Ground-state energy of a 6:2:1 mixture of parallel dipoles with Z = 1, 2 and 3 in 2 dimensions

Classical parallel dipoles of the species P, Q and R, with moments Z = 1, 2 and 3, fill a plane in the proportions 6:2:1. The pair energy is Z_i Z_j/r³. The dipoles are normal to the plane, and there is one per unit area on average. Bound E₀, the infimum of the energy per formula unit P₆Q₂R over all periodic arrangements, with any cell.

Bounds are rounded outwards (lower ones down, upper ones up). Gaps and other differences come from the printed bounds.

Write 1/r³ = (2/√π) ∫ √τ exp(−τr²) dτ. Each Gaussian is nonnegative and so is its transform, so it contributes at least the larger of 0 and ½[(169/9)π/τ − 23], from the mean density and ΣZ² = 23. They cross at τ = (169/207)π. Integrating gives Onsager's smearing bound, E₀ ≥ (4π/3) × 23 × (169/207)^(3/2) ≥ 71.07.

A crystal with the energy ε per particle at density 1 has ερ^(3/2) at density ρ. Coexisting crystals at equal pressure then have the mean energy ⟨ε^(2/5)⟩^(5/2), so the table gives ε^(2/5). It has the pure crystals and the best compounds tried (overall or for this composition), whose free parameters are tuned within a range.
formula | structure type | if unmixed | change | value, at most
P | triangular | – | – | 1.816362
Q | triangular | – | – | 3.162470
R | triangular | – | – | 4.374208
PR | checkerboard | 3.095285 | −0.0082 | 3.087073
PR | alternating rows (b/a = 1.3) | 3.095285 | −0.0067 | 3.088551
PR₂ | double rows (b/a = 4.1) | 3.521593 | −0.0059 | 3.515678
P₂Q | centred honeycomb | 2.265065 | −0.0030 | 2.262053
P₂R | double rows (b/a = 2.43) | 2.668977 | −0.012 | 2.657267
P₂R | centred honeycomb | 2.668977 | −0.011 | 2.657773
P₄R | squares in squares | 2.327931 | −0.011 | 2.317304
The lowest combination with the right composition is Q + P₂Q + P₄R, with E ≤ 79.709. Here P₂Q is p6mm with a = 1.810, Q at (0, 0), P at (1/3, 2/3). Here P₄R is p4mm with a = 2.201, R at (0, 0), P at (0.209, 1/2).

More generally, replace each pair energy by a smooth h_ij(r) that is no larger. If the matrix of Fourier transforms ĥ_ij(k) is positive semidefinite, the sum of h over all pairs and self-pairs is a sum of squares over k, so keeping k = 0 alone gives E₀ ≥ [Σ n_i n_j ĥ_ij(0)/9 − Σ n_i h_ii(0)]/2, where n = 6, 2, 1. A semidefinite program takes h_ij as a Gaussian-smoothed pair energy plus a polynomial in r² times a Gaussian, and interval arithmetic verifies it. Its dual is the relaxed optimum, a set of neighbour shells (uncertified, and counted only above 0.02 neighbours) that no crystal need have. The table has the nearest shell of the pairs with R. Gaps are relative to the size of the upper bound.
method | R around P | R around Q | R around R | lower bound | gap | seconds (per Gaussian width)
Gaussians | – | – | – | 71.07 | 11% | –
degree 3 | 1.52 at 1.25 | – | – | 78.991 | 0.90% | 0.9
degree 7 | 1.25 at 1.18 | 4.9 at 2.09 | – | 79.356 | 0.44% | 2.3
degree 15 | 1.23 at 1.17 | 3.5 at 2.05 | 0.95 at 2.13 | 79.381 | 0.41% | 5.5
degree 25 | 1.23 at 1.17 | 3.28 at 2.05 | 1.2 at 2.14 | 79.382 | 0.41% | 10
So 79.382 ≤ E₀ ≤ 79.709. For comparison, Q has 6 Q around Q at 1.24; P₂Q has 3 P around P at 1.04, 3 Q around P at 1.04 and 6 Q around Q at 1.81; P₄R has 2 P around P at 0.91, 2 R around P at 1.19 and 4 R around R at 2.20.

Do the species mix? For one species with Z = 1 at density 1, the same method proves an energy ε of at least 4.4463725 per particle. By scaling, a fully separated state, whatever its crystals, has E ≥ 9[Σ n (Z²ε)^(2/5)/9]^(5/2) ≥ 80.285, and the pure crystals above give E ≤ 80.286. The combination above is lower, so mixing saves between 0.576 and 0.904 per formula unit.